Bottom of the lowest band, from local energies, in a simple cubic lattice with space group P23

A particle in the infinite continuum has H = −∇² + V, where

V = 4 C₁ + C₂
C₁ = sin x sin y sin z
C₂ = cos(2x + y) + cos(2x − y) + cyclic

Lengths are in units of a/2π and energies of (2πħ/a)²/2m, for a cube of side a. Reciprocal vectors G = (h, j, l) have integer entries, and |G|² = h² + j² + l². Bound the least energy E₀, which is measured from V's mean. “+ cyclic” adds the two images, under x → y → z → x, of all the terms before it in its sum.

Bounds and percentage ranges are rounded outwards (lower limits down, upper ones up). Percentages come from the printed numbers.

Term by term V ≥ −(4×1 + 1×6) = −10, and subdividing the cell proves V ≥ v = −6.01. To improve on E₀ ≥ −6.01, write H = (∇ + ∇S)†·(∇ + ∇S) + ε, with S real and periodic. Here ε = V + ∇²S − |∇S|² is the local energy of exp(−S). The first term is nonnegative and annihilates exp(−S), so min ε ≤ E₀ ≤ max ε (Barta).

Build S from C₁ and C₂. Each symmetrized wave C below has −∇²C = tC, so its coefficient in ∇Cᵢ·∇Cⱼ is that in CᵢCⱼ times (tᵢ + tⱼ − t)/2.

wave | t | size at most
C₁ | 3 | 1
C₂ | 5 | 6
C₃ = cos 2x + cos 2y + cos 2z | 4 | 3
C₄ = cos 2x cos y cos z + cyclic | 6 | 3
C₅ = sin 2x sin y sin z + cyclic | 6 | 3
C₆ = cos(2x + 2y) + cos(2x − 2y) + cyclic | 8 | 6
C₇ = cos 2x cos 2y cos 2z | 12 | 1
C₈ = sin 3x sin 2y sin z + cyclic | 14 | 3
C₉ = cos 3x cos y cos 2z + cyclic | 14 | 3
C₁₀ = cos 4x + cos 4y + cos 4z | 16 | 3
C₁₁ = cos(4x + 2y) + cos(4x − 2y) + cyclic | 20 | 6

C₁² = 1/8 − (1/8) C₃ + (1/16) C₆ − (1/8) C₇, so |∇C₁|² = 3/8 − (1/8) C₃ − (1/16) C₆ + (3/8) C₇
C₁C₂ = −(1/2) C₅ + (1/2) C₈, so ∇C₁·∇C₂ = −(1/2) C₅ − (3/2) C₈
C₂² = 3 + C₃ + 4 C₄ + 4 C₉ + C₁₀ + (1/2) C₁₁, so |∇C₂|² = 15 + 3 C₃ + 8 C₄ − 8 C₉ − 3 C₁₀ − (5/2) C₁₁

For S = s₁C₁ + s₂C₂, ε has mean −0.375 s₁² − 15 s₂², and its terms include C₁ times 4 − 3 s₁ and C₂ times 1 − 5 s₂.

The coefficients 4/3 and 0.2 would make ∇²S cancel V. Tuned for a term-by-term estimate, S = 0.64 C₁ + 0.13 C₂ gives
ε = −0.4071 + 2.08 C₁ + 0.35 C₂ + 0.0005 C₃ − 0.1352 C₄ + 0.0832 C₅ + 0.0256 C₆ − 0.1536 C₇ + 0.2496 C₈ + 0.1352 C₉ + 0.0507 C₁₀ + 0.04225 C₁₁.
The waves add up to at most 6.704 in size, so E₀ ≥ −7.12, which is no better than v.

Tuned for the true minimum, S = 0.86 C₁ + 0.14 C₂ gives
ε = −0.57135 + 1.42 C₁ + 0.3 C₂ + 0.03365 C₃ − 0.1568 C₄ + 0.1204 C₅ + 0.046225 C₆ − 0.27735 C₇ + 0.3612 C₈ + 0.1568 C₉ + 0.0588 C₁₀ + 0.049 C₁₁.
Subdivision proves −2.08 ≤ ε ≤ 1.9 everywhere.

Since min ε is concave in S, it can be maximized numerically, and then proved by subdivision. The listed waves join S in order of their terms' sizes in the last ε above. The shortfall is measured from the upper end of −1.153 ≤ E₀ ≤ −1.152, which Ritz's method and a Schur complement give in 548 fully symmetric functions (the ground state is positive, so it has that symmetry).

waves in S | rounded coefficients of C₁, C₂ | E₀ ≥ | relative shortfall | time
C₁ and C₂ | 0.86, 0.14 | −2.074 | 80% | 94 ms
+ C₄, C₈ | 0.96, 0.18 | −1.656 | 44% | 4.0 s
+ C₅, C₉, C₁₁ | 1.0, 0.18 | −1.508 | 31% | 0.6 s
+ C₃, C₆, C₇, C₁₀ | 1.1, 0.17 | −1.403 | 22% | 0.7 s
+ 11 more from the previous row's ε | 1.2, 0.18 | −1.316 | 14% | 1.1 s

Add one wave to C₁ and C₂ and optimize again, for six of the nine others. C₅ with a rounded coefficient of 0.049 gives E₀ ≥ −1.839 (removing 25% of the shortfall), C₈ with 0.023 gives −1.727 (38%) and C₉ with −0.016 gives −2.037 (4.0%). C₄, C₆ and C₁₁ each remove little or nothing.

Second-order perturbation theory gives −4²×(1/8)/3 − 1²×3/5 ≈ −1.267, which is provably too low, by 9.8% to 10.0% of |E₀|.